Necessary and sufficient conditions for the finite-range well r²(1 − r²) to bind

In the continuum in three dimensions, H = −∇² − g v(r) (ħ = 1, mass ½), with v(r) = r²(1 − r²) for r < 1 and v = 0 beyond. For angular momenta ℓ = 0, 1, 3, 4, 6, 7 and 8, bound the coupling at which the first bound state appears.

Bounds and their coefficients are rounded outwards (lower bounds down, sufficient couplings up). The table of lower bounds and the errors come from the printed numbers.

With t = ln r and λ = ℓ + ½, a sector binds exactly when some w(t), which stands for √r times the radial function, has ∫(w′² + λ²w²) dt < g∫q w² dt, where q = r²v. Hölder's inequality and the sharp Sobolev inequality on the line then require g^p I(p) ≥ C(2λ)^(2p−1), with I(p) = ∫q^p dt and C = p^p Γ(p)²/((p − 1)^(p−1) Γ(2p)) (Glaser–Martin–Grosse–Thirring). p = 1 is Bargmann's condition.

I(1) = ∫₀¹ [r³ − r⁵] dr = 1/4 − 1/6 = 1/12 ≈ 0.0833333, so g ≥ 24λ
I(5/4) ≈ 0.0454036, so g ≥ 30.597λ^(6/5)
I(3/2) ≈ 0.0253968, so g ≥ 29.557λ^(4/3)
I(2) = ∫₀¹ [r⁷ − 2r⁹ + r¹¹] dr = 1/8 − 1/5 + 1/12 = 1/120 ≈ 0.00833333, so g ≥ 25.298λ^(3/2)
I(3) = ∫₀¹ [r¹¹ − 3r¹³ + 3r¹⁵ − r¹⁷] dr = 1/12 − 3/14 + 3/16 − 1/18 = 1/1008 ≈ 0.000992063, so g ≥ 19.361λ^(5/3)
I(4) = ∫₀¹ [r¹⁵ − 4r¹⁷ + 6r¹⁹ − 4r²¹ + r²³] dr = 1/16 − 2/9 + 3/10 − 2/11 + 1/24 = 1/7920 ≈ 0.000126263, so g ≥ 16.187λ^(7/4)
I(6) = ∫₀¹ [r²³ − 6r²⁵ + 15r²⁷ − 20r²⁹ + 15r³¹ − 6r³³ + r³⁵] dr = 1/24 − 3/13 + 15/28 − 2/3 + 15/32 − 3/17 + 1/36 = 1/445536 ≈ 2.24449×10⁻⁶, so g ≥ 13.039λ^(11/6)
p → ∞ is Hardy's bound. q peaks at r ≈ 0.816, where dq/dr = 4r³ − 6r⁵ vanishes, and q ≤ 4/27 gives g ≥ 27λ²/4.

The resulting lower bounds on g are:
ℓ | p = 1 | 5/4 | 3/2 | 2 | 3 | 4 | 6 | ∞
0 | 12.0 | 13.31 | 11.7 | 8.94 | 6.09 | 4.81 | 3.65 | 1.68
1 | 36.0 | 49.7 | 50.7 | 46.4 | 38.0 | 32.9 | 27.4 | 15.1
3 | 84.0 | 137 | 157 | 165.6 | 156 | 144 | 129 | 82.6
4 | 108 | 186 | 219 | 241.4 | 237 | 225 | 205 | 136
6 | 156 | 289 | 358 | 419 | 438.3 | 428 | 403 | 285
7 | 180 | 343 | 433 | 519 | 556 | 550 | 524 | 379
8 | 204 | 399 | 512 | 626 | 685 | 684 | 659 | 487

Martin's s-wave condition is g² ∫v dr ∫r²v dr ≥ 1. Here ∫v dr = 1/3 − 1/5 = 2/15 ≈ 0.133333 and ∫r²v dr = 1/5 − 1/7 = 2/35 ≈ 0.0571429, so g ≥ 11.4.

Any trial w gives a sufficient coupling, the left side's integral over the right's. Calogero's has a kink at r = R, and the Sobolev optimizers are smooth.
ℓ = 0: √min(r/R, R/r) with R = 0.72 gives 1/0.068129, or 14.68. √sech(ln(r/0.67)) gives (3π/8)/0.0801706, or 14.70.
ℓ = 1: min(r/R, R/r)^(3/2) with R = 0.74 gives 3/0.049612, or 60.5. √sech(3 ln(r/0.71)) gives (9π/8)/0.0671399, or 52.65.
ℓ = 3: min(r/R, R/r)^(7/2) with R = 0.77 gives 7/0.031669, or 222. sech(7 ln(r/0.74)/2) gives (28/3)/0.0544115, or 171.6.
ℓ = 4: min(r/R, R/r)^(9/2) with R = 0.77 gives 9/0.026665, or 338. sech(9 ln(r/0.75)/2) gives 12/0.0476077, or 252.1.
ℓ = 6: min(r/R, R/r)^(13/2) with R = 0.79 gives 13/0.020151, or 646. sech²(13 ln(r/0.75)/4) gives (104/5)/0.0460447, or 451.8.
ℓ = 7: min(r/R, R/r)^(15/2) with R = 0.79 gives 15/0.017912, or 838. sech²(15 ln(r/0.76)/4) gives 24/0.0420496, or 570.8.
ℓ = 8: min(r/R, R/r)^(17/2) with R = 0.8 gives 17/0.016099, or 1056. sech²(17 ln(r/0.77)/4) gives (136/5)/0.0386031, or 704.7.

A validated node count gives the true thresholds, and relative errors are measured from the middle of its interval. The table has them for the better upper bound and for the best finite p above. Its last columns share out the latter's loss, unless that is negligible, between the two inequalities, in the true state (uncertified).
ℓ | between | upper bound's error | p | its error | Hölder's share | Sobolev's
0 | 13.864 and 13.865 | 5.9% | 5/4 | 4.0% | 83% | 17%
1 | 52.347 and 52.348 | 0.58% | 3/2 | 3.1% | 86% | 14%
3 | 170.46 and 170.47 | 0.67% | 2 | 2.9% | 83% | 17%
4 | 249.68 and 249.69 | 0.97% | 2 | 3.3% | 78% | 22%
6 | 448.15 and 448.16 | 0.81% | 3 | 2.2% | 77% | 23%
7 | 567.38 and 567.39 | 0.60% | 3 | 2.0% | 78% | 22%
8 | 699.95 and 699.96 | 0.68% | 3 | 2.1% | 76% | 24%